Barta's bound for the Heisenberg model on a 14-site fragment of the square lattice

For 14 spins 1/2, H = Σ Sᵢ·Sⱼ over 18 bonds: 1–2, 1–4, 2–3, 2–5, 4–5, 4–6, 5–7, 6–7, 6–8, 7–9, 8–9, 8–10, 9–11, 10–11, 10–12, 11–13, 12–13, 13–14. Bound the lowest energy E with total Sᶻ = 0, and the step from E to the lowest energy with Sᶻ = 1.

Bounds are rounded outwards (lower ones down, upper ones up) unless marked “about”. Errors and the step's range come from the printed bounds.

Rotating the sublattice {1,3,5,6,9,10,13} by π about z (Marshall) makes every exchange element −1/2, so E ≥ min Hψ/ψ for any ψ > 0 on the 3432 configurations with 7 spins down. By Lieb–Mattis the ground state has spin (7 − 7)/2 = 0, so E is its energy. If a counts antiparallel bonds, ψ = 1 has Hψ/ψ = 4.5 − a. As a is at most 18 and averages 18×2×7×7/(14×13) = 126/13, −13.5 ≤ E ≤ −5.192.

Take ψ = tᵃ with t = 1.32. Exchanging an antiparallel bond's spins adds −½t^(the change in a) to the diagonal energy. The worst configuration at each a:
a | configurations | down spins of the worst | Hψ/ψ
18 | 2 | {1,3,5,6,9,10,13} | −4.5 − ½(2t⁻² + 4t⁻³ + 12t⁻⁴) ≥ −7.920
16 | 6 | {1,2,5,6,9,10,13} | −3.5 − ½(t² + t⁻¹ + 3t⁻² + 2t⁻³ + 9t⁻⁴) ≥ −7.528
15 | 36 | {3,4,5,6,9,10,13} | −3 − ½(t³ + 2 + 4t⁻² + 2t⁻³ + 6t⁻⁴) ≥ −7.721
14 | 80 | {1,3,6,7,9,10,13} | −2.5 − ½(t⁴ + 2 + 2t⁻¹ + 4t⁻² + 2t⁻³ + 3t⁻⁴) ≥ −7.853
13 | 132 | {3,4,5,8,9,10,13} | −2 − ½(t² + t + 5 + t⁻¹ + 3t⁻² + t⁻³ + t⁻⁴) ≥ −7.653
12 | 346 | {3,4,5,8,9,12,13} | −1.5 − ½(2t + 10) ≥ −7.820
11 | 528 | {3,4,5,6,10,11,13} | −1 − ½(t⁴ + t³ + 7 + 2t⁻¹) ≥ −7.926
10 | 720 | {1,3,4,6,8,10,13} | −0.5 − ½(3t⁴ + t + 2 + t⁻¹ + 2t⁻² + t⁻³) ≥ −7.885
9 | 624 | {3,4,5,7,9,11,13} | −½(2t⁴ + 2t² + 2t + 3) ≥ −7.599
8 | 542 | {1,2,5,7,9,11,13} | 0.5 − ½(3t⁴ + 2t² + 2t + 1) ≥ −7.617
7 | 228 | {1,3,4,6,8,10,12} | 1 − ½(4t⁴ + t³ + t + 1) ≥ −7.382
6 | 132 | {1,2,3,8,9,10,11} | 1.5 − ½(4t⁴ + 2t³) ≥ −6.872
5 | 36 | {3,6…11} | 2 − ½(3t⁴ + t³ + t²) ≥ −4.576
4 | 18 | {3,8…13} | 2.5 − ½(2t⁴ + 2t²) ≥ −2.279
2 | 2 | {1…7} | 3.5 − ½(2t⁴) ≥ 0.464
So E ≥ −7.926. Raising t worsens the row a = 11, and lowering it a = 18. Numerically, those values of a hold 11% and 15% of the true state's weight.

For comparison, H is the sum of the stars of 1, 2 and 3 bonds around {1,3,5,6,9,10,13}, with the minima −(1 + 2)/4, −(2 + 2)/4 and −(3 + 2)/4, so E ≥ −0.75 − 1 − 5×1.25 = −8.

The eigenvector certifies −7.11723 ≤ E ≤ −7.11722. Barta's and Rayleigh's bounds, each optimized, with parameters counted after symmetry and errors relative to that upper end:
  tᵃ (1 parameter): −7.924 (11%) and −6.827 (4.1%)
  a factor per bond (10 parameters): −7.696 (8.1%) and −6.909 (2.9%)
  + pairs at distance 2 (21 parameters, 0.2 s): −7.587 (6.6%) and −6.992 (1.8%)
  + all pairs (42 parameters, 0.5 s): −7.372 (3.6%) and −7.060 (0.80%)
Rayleigh's best t is about 1.452, and at its unrounded value Barta's bound is about −10.6.

With 6 spins down, such functions give [−7.243, −7.006]. So by them alone the singlet–triplet gap lies between −7.243 + 7.06 = −0.183 and −7.006 + 7.372 = 0.366, which doesn't even show its sign. That sector's eigenvector certifies [−7.01822, −7.01821], and the two eigenvectors narrow the difference to [0.099, 0.09902].